Testing a 2-RDM bound against second-order perturbation theory: one C=O bond and one lone pair of propynal with its C3–O bond stretched to 1.40 Å

Propynal (C₃H₂O, SMILES C#CC=O, with its heavy atoms numbered from the left), with its C3–O bond stretched from 1.20 to 1.40 Å. It lies in the xy plane. We keep 6 electrons in 5 localized RHF/cc-pVDZ orbitals, and freeze the other 22. Filled in the mean field: 1 = σ(C3–O), 2 = p(O), 3 = πz(C3–O). Empty: 4 = πz*(C3–O), 5 = σ*(C3–O).

H = Σ h_pq E_pq + ½ Σ (pq|rs)(E_pq E_rs − δ_qr E_ps), where E_pq = a_p†a_q + b_p†b_q, and a and b annihilate up and down electrons. Our bounds are for this finite model, defined by these rounded integrals, with h_pq = h_qp, (pq|rs) = (qp|rs) = (rs|pq) and all others zero. All energies are in millihartree.
h11 = −4056, h22 = −3546, h33 = −3229, h44 = −2565, h55 = −2891, h12 = −2, h15 = 541, h25 = 8, h34 = 543
(11|11) = 805, (11|22) = 618, (11|33) = 578, (11|44) = 529, (11|55) = 713, (22|22) = 759, (22|33) = 571, (22|44) = 449, (22|55) = 585, (33|33) = 553, (33|44) = 477, (33|55) = 548, (44|44) = 530, (44|55) = 534, (55|55) = 686
(12|12) = 51, (13|13) = 58, (14|14) = 23, (15|15) = 187, (23|23) = 26, (24|24) = 12, (25|25) = 29, (34|34) = 148, (35|35) = 29, (45|45) = 38
(11|15) = −68, (11|25) = −2, (11|34) = −58, (22|12) = 1, (22|15) = −169, (22|25) = −2, (22|34) = −169, (33|12) = 1, (33|15) = −87, (33|25) = −2, (33|34) = −106, (44|12) = 1, (44|15) = 20, (44|25) = −1, (44|34) = 17, (55|15) = −51, (55|25) = −2, (55|34) = −45
(12|15) = −1, (12|25) = −30, (13|14) = 1, (13|35) = −8, (13|45) = 40, (14|35) = 25, (14|45) = 10, (15|25) = 1, (15|34) = 129, (23|24) = −17, (25|34) = 1, (35|45) = 2

To see why a bound on the energy E of the lowest singlet is loose, we weaken the correlation. Let F = Σ ε_p n_p, where ε is the diagonal of the Fock matrix, and replace H by F + λ(H − F). Does the bound get the energy right to second order in λ, and which conditions make it do so? The variational 2-RDM (two-electron reduced density matrix) lower bound, or bootstrap, is a semidefinite program. Its unknowns are the one- and two-body moments (expectation values), and it minimizes ⟨H⟩ under conditions that the true state meets. The moments that it finds, the minimizer, need not be those of any state. They can be taken real, and averaged over spin rotations and the changes of orbitals' signs that leave H unchanged. We start with the sum rules ⟨N⟩ = 6, ⟨E_pq N⟩ = 6⟨E_pq⟩ and ⟨S²⟩ = 0, and with ⟨O†O⟩ ≥ 0 for every O that removes two electrons (the P condition), adds two (Q) or moves one (G). At each step we try further conditions, shortlist them by their results, and from that list keep the cheapest that gains at least nine tenths as much as the best, as λ → 0 when we aim at weak coupling and otherwise at λ = 1. But if we aim at weak coupling and some get the second order right, we keep the cheapest of those.

For orbital 1, say, α1 = a1†a1, β1 = b1†b1, α1′ = 1 − α1, n1 = E11, m1 = 2 − n1, S1 is its spin, and z1 and s1 project on zero and single occupation. A configuration lists the number of electrons in each orbital. The upper bound comes from a trial state, here the lowest singlet eigenvector, at −12820.713. Its main configurations, with their weights rounded down, are 22200 93.4%, 22020 3.4%, 12111 1.4%, 22110 0.86%, 02202 0.56%, 02022 0.05%. Numbers are computed in floating point unless they are called proved. Proved bounds are rounded outwards. Unproved energies and gains can be off by 1 in their last digit, as we round them so that they add up. Working uses the printed numbers, an expectation value given without working uses the unrounded moments, and a 0 may be a small number rounded.

The ε_p = h_pp + Σ_i [2(pp|ii) − (pi|pi)], summed over filled i, are −968, −486, −462, 162 and 556. The mean-field determinant has ⟨H⟩ = −12747.
Second-order perturbation theory lowers the energy by λ² times the sum over excitations of a squared matrix element divided by the rise in F. That is 4(25² − 25·129 + 129²)/2148 ≈ 26.15 for 13→45, 148²/1248 ≈ 17.55 for 33→44, 187²/3048 ≈ 11.47 for 11→55, 29²/2036 ≈ 0.41 for 33→55, 29²/2084 ≈ 0.40 for 22→55, 23²/2260 ≈ 0.23 for 11→44, 12²/1296 ≈ 0.11 for 22→44 and 0.01 for the rest, which add up to 56.33.

At λ = 1, ½ and ¼, the lowest singlet's energy less the determinant's, divided by λ², is −73.713, −62.660 and −59.107. The gaps that P, Q and G leave, divided by λ², are 2.495, 0.576 and 0.212. Their limit as λ → 0 comes from another semidefinite program, for the first- and second-order changes in the moments, and is 0.129. It isn't zero, so P, Q and G get even the second-order energy wrong.

Step 1. We aim at weak coupling, and look at λ = ¼, with the lowest eigenvector there as the trial state. We show a few of the moments, rounded, in units of 10⁻⁷. We mostly pick ones that differ a lot from the trial state's, or that a test below depends on.
moment | meaning | trial state | minimizer
z2 | p(O) empty | 195 | 235
n4n5 | electrons in πz*(C3–O) times electrons in σ*(C3–O) | 8056 | 9865
S1·S2 | spin correlation of σ(C3–O) and p(O) | 0 | 48
S2·S4 | spin correlation of p(O) and πz*(C3–O) | 0 | −56
S3·S4 | spin correlation of πz(C3–O) and πz*(C3–O) | −5779 | −5366
E51² | a pair from σ(C3–O) to σ*(C3–O) | −322581 | −326767
E41E53 | electrons from σ(C3–O) to πz*(C3–O) and from πz(C3–O) to σ*(C3–O) | 171195 | 163965
Against the trial state, the minimizer changes the terms of H that move no electrons by +0.023. Among the others, it saves most on moving a pair from σ(C3–O) to σ*(C3–O) (−0.020), then two electrons from σ(C3–O) and πz(C3–O) to πz*(C3–O) and σ*(C3–O) (−0.011), then a pair from p(O) to σ*(C3–O) (−0.009).

To leading order, a double excitation's probability is the square of its amplitude, the moment that moves two electrons from given filled to given empty spin orbitals. So the sum of those squares, divided by half the number of excited electrons, should be at most 1 to that order. It is 0.993 in the trial state and 0.991 in the minimizer.

To find the numbered tests, we scan thousands of simple inequalities at the minimizer, and pick a few that it breaks, favouring short ones with a large estimated gain.

(1) The spin of p(O) can't pair fully with πz(C3–O) and πz*(C3–O) at once. They have spin j ≤ 1, and its product with a spin ½ is at least −(j + 1)/2. So S2·(S3 + S4) ≥ −s2.
⟨s2 + S2·S3 + S2·S4⟩ = 9 + 3 + (−56) = −44, which is impossible. The trial state gives 2.9.

(2) X = β1′ + α2′ − β2′ takes integer values, so X(X − 1) ≥ 0.
⟨½X(X − 1)⟩ = ⟨β2′ + β1′α2′ − β1′β2′ − α2′β2′⟩ = 240 + 85 − 116 − 235 = −26, which is impossible. The trial state gives 1.6.

Erdahl's T1 condition is ⟨O†O + OO†⟩ ≥ 0 for any sum O of products of three annihilators. The three-body terms cancel. T2 is like T1, but for products of a creator followed by two annihilators. T2′ extends T2 by letting each of its two squares add its own single annihilators, on any of the same orbitals, to O. Braces limit O to some orbitals. Three sets in braces give the orbitals for each of O's three factors. Doublet or quartet limits O to that spin. We can ask that a few orbitals have a positive reduced density matrix, with only the electron numbers and spins that the other orbitals can complete. Its higher moments are new unknowns, shared with any other condition on those orbitals.
A condition's cost is its number of Lagrange multipliers: one for an equation or inequality, and r(r + 1)/2 for each spin block with r rows, which makes 1000 for P, Q and G.
Several candidates are chosen in advance, with each factor on all the filled or all the empty orbitals. They include two blocks of T2′ that we already expect, together, to get the second order right. To search for good orbitals for another condition, we estimate the gains of many choices at the λ that we look at, solve with up to three of the most promising, and list the best at that λ. Other candidates may just take the orbitals of a numbered test. In all we solve with 20 conditions, and list 13.
condition | cost | gap/λ² at 1 | at ½ | at ¼ | as λ → 0
density matrix of {1,2} | 15 | 2.439 | 0.532 | 0.186 | 0.094
(1) for every choice of orbitals | 30 | 2.412 | 0.557 | 0.207 | 0.129
quartet T1 | 55 | 2.495 | 0.576 | 0.212 | 0.129
T1 on {1,2,3}{4,5}{4,5} | 84 | 2.389 | 0.551 | 0.196 | 0.095
T2 on {1,2,3}†{4,5}{4,5} | 84 | 2.495 | 0.576 | 0.212 | 0.129
T1 on {1,3,4,5} | 220 | 1.540 | 0.393 | 0.145 | 0.066
T2′ on {1,2,3}†{4,5}{4,5} | 259 | 2.447 | 0.561 | 0.206 | 0.122
T2′ on {1,3,5}†{1}{3,4,5} | 396 | 1.853 | 0.433 | 0.142 | 0.055
T2′ on {1,3,5}†{5}{1,3,4} | 396 | 1.682 | 0.431 | 0.155 | 0.085
T2′ on {4,5}†{1,2,3}{1,2,3} | 427 | 2.398 | 0.479 | 0.133 | 0.040
T2 on {1,3,4,5}†{1,3}{1,5} | 484 | 1.404 | 0.358 | 0.113 | 0.034
T2′ on {1,2,3}†{4,5}{4,5} plus T2′ on {4,5}†{1,2,3}{1,2,3} | 686 | 2.395 | 0.475 | 0.120 | 0.000
T2 on {1,2,3}†{1,2,3}{4,5} | 837 | 1.913 | 0.419 | 0.112 | 0.013
The cheapest that gets the second order right, to these digits, is T2′ on {1,2,3}†{4,5}{4,5} plus T2′ on {4,5}†{1,2,3}{1,2,3}. We keep T2′ on {1,2,3}†{4,5}{4,5} plus T2′ on {4,5}†{1,2,3}{1,2,3}.

Step 2. We aim at full strength, and look at λ = 1. The unit is now 10⁻⁵.
moment | meaning | trial state | minimizer
n4 | electrons in πz*(C3–O) | 9519 | 10330
z2 | p(O) empty | 46 | 84
m3n4 | holes in πz(C3–O) times electrons in πz*(C3–O) | 16598 | 18375
S1·S2 | spin correlation of σ(C3–O) and p(O) | 0 | 27
E43² | a pair from πz(C3–O) to πz*(C3–O) | −36351 | −38069
Against the trial state, the minimizer changes the terms of H that move no electrons by +5.09. Among the others, it saves most on moving a pair from πz(C3–O) to πz*(C3–O) (−2.54), then a pair from σ(C3–O) to σ*(C3–O) (−2.09), then two electrons from σ(C3–O) and πz(C3–O) to πz*(C3–O) and σ*(C3–O) (−1.79).

(3) W = S2·S4 − S1·S2 vanishes unless p(O) has an unpaired electron. If only orbital 4 has one too, W ≥ −¾, and if only 1 has, W ≥ −¼. If both have, W is 0 in the quartet and ±½√3 in the doublets. So, rounding down, W ≥ −⅞ s2.
⟨⅞ s2 + S2·S4 − S1·S2⟩ = ⅞(10) + (−40) − 27 ≈ −58, which is impossible. The trial state gives 1.1.

(4) The spin of σ(C3–O) can couple to p(O) only while that holds one electron, and S1·S2 is −¾ in a singlet and ¼ in a triplet. So S1·S2 ≤ ¼ s2.
⟨¼ s2 − S1·S2⟩ = ¼(10) − 27 = −24.5, which is impossible. The trial state gives 0.3.

We solve with 7 conditions, and list 6.
condition | cost | gap/λ² at 1 | at ½ | at ¼ | as λ → 0
(4) alone | 1 | 2.349 | 0.464 | 0.116 | 0.000
(3) for every choice of orbitals | 60 | 2.327 | 0.459 | 0.112 | 0.000
T1 on {1,2,3}{1,2,3}{4,5} | 192 | 2.243 | 0.465 | 0.113 | 0.000
T2 on {4,5}†{1,2,3}{4,5} | 378 | 2.192 | 0.449 | 0.106 | 0.000
density matrix of {1,3,4,5} | 475 | 0.039 | 0.007 | 0.003 | 0.000
all of T1 | 875 | 0.991 | 0.216 | 0.052 | 0.000
We keep the density matrix of {1,3,4,5}.

At λ = 1 the gap is now 0.039, and the error in the second-order energy has gone from 0.129 to 0.000. Leaving out each addition in turn would lose 0.000 and 2.356 at λ = 1. For comparison, P, Q and G would leave 0.991 with all of T1 at a cost of 875, or 0.086 with all of T2′ at a cost of 10455.

For the conditions that we kept, the Lagrange multipliers write H as a constant plus terms with nonnegative expectation values (a sum-of-squares certificate, too long to print). Rounding them and the trial state, checking in exact arithmetic and rounding the result outwards proves −12820.753 ≤ E ≤ −12820.713.
Evaluating the certificate in the trial state shows where the remaining gap is, rounded so as to add up: 0.011 in P, 0.007 in Q, 0.008 in G and 0.013 in the density matrix of {1,3,4,5}. The other condition has under 0.001.